CN¹²⁺ at a bond length of 6, lowest δ state: from a local energy fitted at a few configurations to a proof

An electron moves around two fixed nuclei on the z axis: A, of charge 7, at z = −3, and B, of charge 6, at z = 3. Its distances are a from A and b from B. E is the lowest level with angular momentum 2 about the z axis. In atomic units, without the constant Coulomb energy between A and B,
  H = −∇²/2 + V, with V = −7/a − 6/b.
A large variational calculation gives E ≈ −3.70956 (computed), and the continuum for this symmetry starts at 0. The task is to prove a lower bound without a basis set.

The configurations are |a − b| ≤ 6 ≤ a + b. Let c = (a² + b² − 36)/(2ab), the cosine of the angle between the directions to A and B. The lowest state is unique and has no nodes beyond those that its symmetry forces, so it is χ times a function of a and b, where χ = (x + iy)². As ∇²χ = 0, ∇²(χf) = χΔf, where Δf = ∇²f + 2∇χ·∇f/χ. Then
  |∇a|² = 1, |∇b|² = 1, ∇a·∇b = c, Δa = 6/a, Δb = 6/b.

The local energy of φ = χ exp(−S) is
  W = Hφ/φ = V + ΔS/2 − |∇S|²/2.
For any state ψ of this form, integration by parts gives ⟨ψ|H − W|ψ⟩ = ∫|∇ψ − ψ∇φ/φ|²/2 ≥ 0, so E ≥ inf W (Barta's inequality). Here S must be finite inside the region. It may have cusps, but no kink across a surface, which would add a delta function to W. It is easy to choose the coefficients that maximize the lowest W on a sample of configurations, but that proves nothing, since the optimum tends to push W down wherever it is not sampled. So minimize W numerically to find a counterexample, a simple configuration where W is lower, add it to the sample, and optimize again. The coefficients are rounded one at a time, optimizing the rest again. Rounding can lower W a little. The final bound is a round number just below inf W, and its gap to E comes from the printed numbers. Where W can diverge, the constraint is that its leading coefficient is not negative. Limits are for ε → 0⁺.

Take S = αa + βb + γ ln(9 − a + b) + δ(a − b)³, for which
  W = (3α − 7)/a + 9δ(a − b)²/a + 3(β − 2)/b − 9δ(a − b)²/b + 6δ(a − b) − 6δc(a − b) − 3γ/(a(9 − a + b)) + 3γ/(b(9 − a + b)) − γ/(9 − a + b)² + γc/(9 − a + b)² − (α + 3δ(a − b)² − γ/(9 − a + b))²/2 − (β − 3δ(a − b)² + γ/(9 − a + b))²/2 − c(α + 3δ(a − b)² − γ/(9 − a + b))(β − 3δ(a − b)² + γ/(9 − a + b)).
The last two terms of S were picked by scanning about 30 simple ones, with constants sized from the variational wave function. That scan already optimized S over all configurations, and proved E ≥ −3.733 with
  S = 3.261a − 0.83b + 12 ln(9 − a + b) − 0.001(a − b)³.
Here the coefficients are found again from a sample, and the known optimum's gap to E sets how finely to round, and when to stop.

Begin with a sample of typical configurations, drawn at random from the variational wave function and moved to the nearest points of a coarse grid:
  a = 0.7, b = 5.7 (on the side of A): W ≈ −11.053 + 4.2857α + 0.52632β − 0.27556γ + 240.6δ − (0.70711α − 0.2676β − 0.069622γ + 73.103δ)² − (0.65451β + 0.046751γ − 49.089δ)²
  a = 0.75, b = 6.25 (on the side of A): W ≈ −10.293 + 4α + 0.48β − 0.24568γ + 299.2δ − (0.70711α + 0.27341β − 0.02991γ + 39.358δ)² − (0.65211β + 0.044973γ − 59.179δ)²
  a = 2, b = 6 (on the side of A): W ≈ −4.5 + 1.5α + 0.5β − 0.08185γ + 28δ − (0.7071α + 0.1179β − 0.04533γ + 28.28δ)² − (0.6972β + 0.05363γ − 33.47δ)²
  a = 1, b = 6 (on the side of A): W ≈ −8 + 3α + 0.5β − 0.1832γ + 160δ − (0.7071α + 0.05893β − 0.0463γ + 48.61δ)² − (0.7046β + 0.05033γ − 52.85δ)²
  a = 2.5, b = 5.5 (on the side of A): W ≈ −3.891 + 1.2α + 0.5455β − 0.06136γ − (0.7071α + 0.01286β − 0.05785γ + 18.74δ)² − (0.707β + 0.05892γ − 19.09δ)²

Round 1. The best coefficients for the sample are about δ = 0.0046, γ = −18.2, β = 1.807 and α = 0.706, and the lowest W in it is then −3.716.
A counterexample is a = 6 + ε, b = ε (at B), where
  εW → 3β + γ − 324δ − 6.
With these coefficients that is −20, so W → −∞. Add it to the sample.

Round 2. The best coefficients for the sample are about δ = −0.00052, γ = 7.3, β = −0.466 and α = 2.893, and the lowest W in it is then −3.719.
A counterexample is a = 5.9, b = 0.1 (between A and B, on the side of B), where
  W ≈ −61.19 + 0.5085α + 30β + 9.021γ − 2907δ − (0.7071α − 0.7071β − 0.4419γ + 142.7δ)².
With these coefficients that is −7.19. Add it to the sample.

Round 3. The best coefficients for the sample are about δ = −0.00065, γ = 7.9, β = −0.52 and α = 2.945, and the lowest W in it is then −3.719.
A counterexample is a = 5.6, b = 0.4 (between A and B, on the side of B), where
  W ≈ −16.25 + 0.5357α + 7.5β + 1.694γ − 502.5δ − (0.7071α − 0.7071β − 0.3722γ + 114.7δ)².
With these coefficients that is −5.18. Add it to the sample.

Round 4. The best coefficients for the sample are about δ = −0.0011, γ = 10.1, β = −0.72 and α = 3.1335, and the lowest W in it is then −3.720.
A counterexample is a = 5.5, b = 0.5 (between A and B, on the side of B), where
  W ≈ −13.2727 + 0.545455α + 6β + 1.23864γ − 349.091δ − (0.707107α − 0.707107β − 0.353553γ + 106.066δ)².
With these coefficients that is −3.916. Add it to the sample.

Round 5. The best coefficients for the sample are about δ = −0.0012, γ = 10.7, β = −0.768 and α = 3.184, and the lowest W in it is then −3.720.
A counterexample is a = 5.4, b = 0.6 (between A and B, on the side of B), where
  W ≈ −11.296 + 0.55556α + 5β + 0.94482γ − 249.6δ − (0.70711α − 0.70711β − 0.33672γ + 97.75δ)².
With these coefficients that is −3.815. Add it to the sample.

Round 6. The best coefficients for the sample are about δ = −0.0014, γ = 11.6, β = −0.85 and α = 3.2625, and the lowest W in it is then −3.720.
A counterexample is a = 0.3, b = 6.3 (on the axis, on the side of A), where
  W = −α²/2 − αβ − β²/2 + 10α + 10β/21 − 40γ/63 + 7200δ/7 − 170/7.
With these coefficients that is −3.781. Add it to the sample.

Round 7. The best coefficients for the sample are about δ = −0.0011, γ = 11, β = −0.773 and α = 3.1996, and the lowest W in it is then −3.721.
A counterexample is a = 6, b = 1.3 (on the side of B), where
  W ≈ −5.7821 + 0.5α + 2.3077β + 0.37217γ − 94.651δ − (0.70711α + 0.076603β − 0.14663γ + 41.783δ)² − (0.70295β + 0.16348γ − 46.584δ)².
With these coefficients that is −3.770. Add it to the sample.

Round 8. The best coefficients for the sample are about δ = −0.00089, γ = 12, β = −0.8 and α = 3.258, and the lowest W in it is then −3.724.
A counterexample is a = 1, b = 7 (on the axis, on the side of A), where
  W = −α²/2 − αβ − β²/2 + 3α + 3β/7 − 6γ/35 + 1944δ/7 − 55/7.
With these coefficients that is −3.751. Add it to the sample.

Round 9. The best coefficients for the sample are about δ = −0.00087, γ = 12.1, β = −0.817 and α = 3.265, and the lowest W in it is then −3.725.
A counterexample is a = 1.4, b = 6.3 (on the side of A), where
  W ≈ −5.9524 + 2.1429α + 0.47619β − 0.12342γ + 100.07δ − (0.70711α + 0.22648β − 0.034577γ + 34.619δ)² − (0.66985β + 0.048191γ − 48.25δ)².
With these coefficients that is −3.738. Add it to the sample.

Round 10. The best coefficients for the sample are about δ = −0.001, γ = 12, β = −0.827 and α = 3.26, and the lowest W in it is then −3.730.
A counterexample is a = 0.7, b = 6.7 (on the axis, on the side of A), where
  W = −α²/2 − αβ − β²/2 + 30α/7 + 30β/67 − 120γ/469 + 194400δ/469 − 730/67.
With these coefficients that is −3.739. Add it to the sample.

Round 11. The best coefficients for the sample are about δ = −0.00099, γ = 12.1, β = −0.836 and α = 3.267, and the lowest W in it is then −3.730.
A counterexample is a = 1.3, b = 6.1 (on the side of A), where
  W ≈ −6.36822 + 2.30769α + 0.491803β − 0.135877γ + 101.98δ − (0.707107α + 0.129294β − 0.0418705γ + 39.9384δ)² − (0.695186β + 0.0503758γ − 48.0512δ)².
With these coefficients that is −3.7328. Add it to the sample.

Round 12. The best coefficients for the sample are about δ = −0.001, γ = 12, β = −0.836 and α = 3.26, and the lowest W in it is then −3.732.
No configuration is much lower now. With S = 3.26a − 0.836b + 12 ln(9 − a + b) − 0.001(a − b)³, the inequality W ≥ −3.734, with its denominators cleared, was verified rigorously for all configurations by Bernstein subdivision. That proves E ≥ −3.734, which leaves a gap of 0.024 to the computed E. This bound is worse than the −3.733 that the scan had already proved. Without rounding, the lowest W in the sample could reach −3.732 (computed). So no coefficients can give more than about that, and the rest of the gap needs more terms.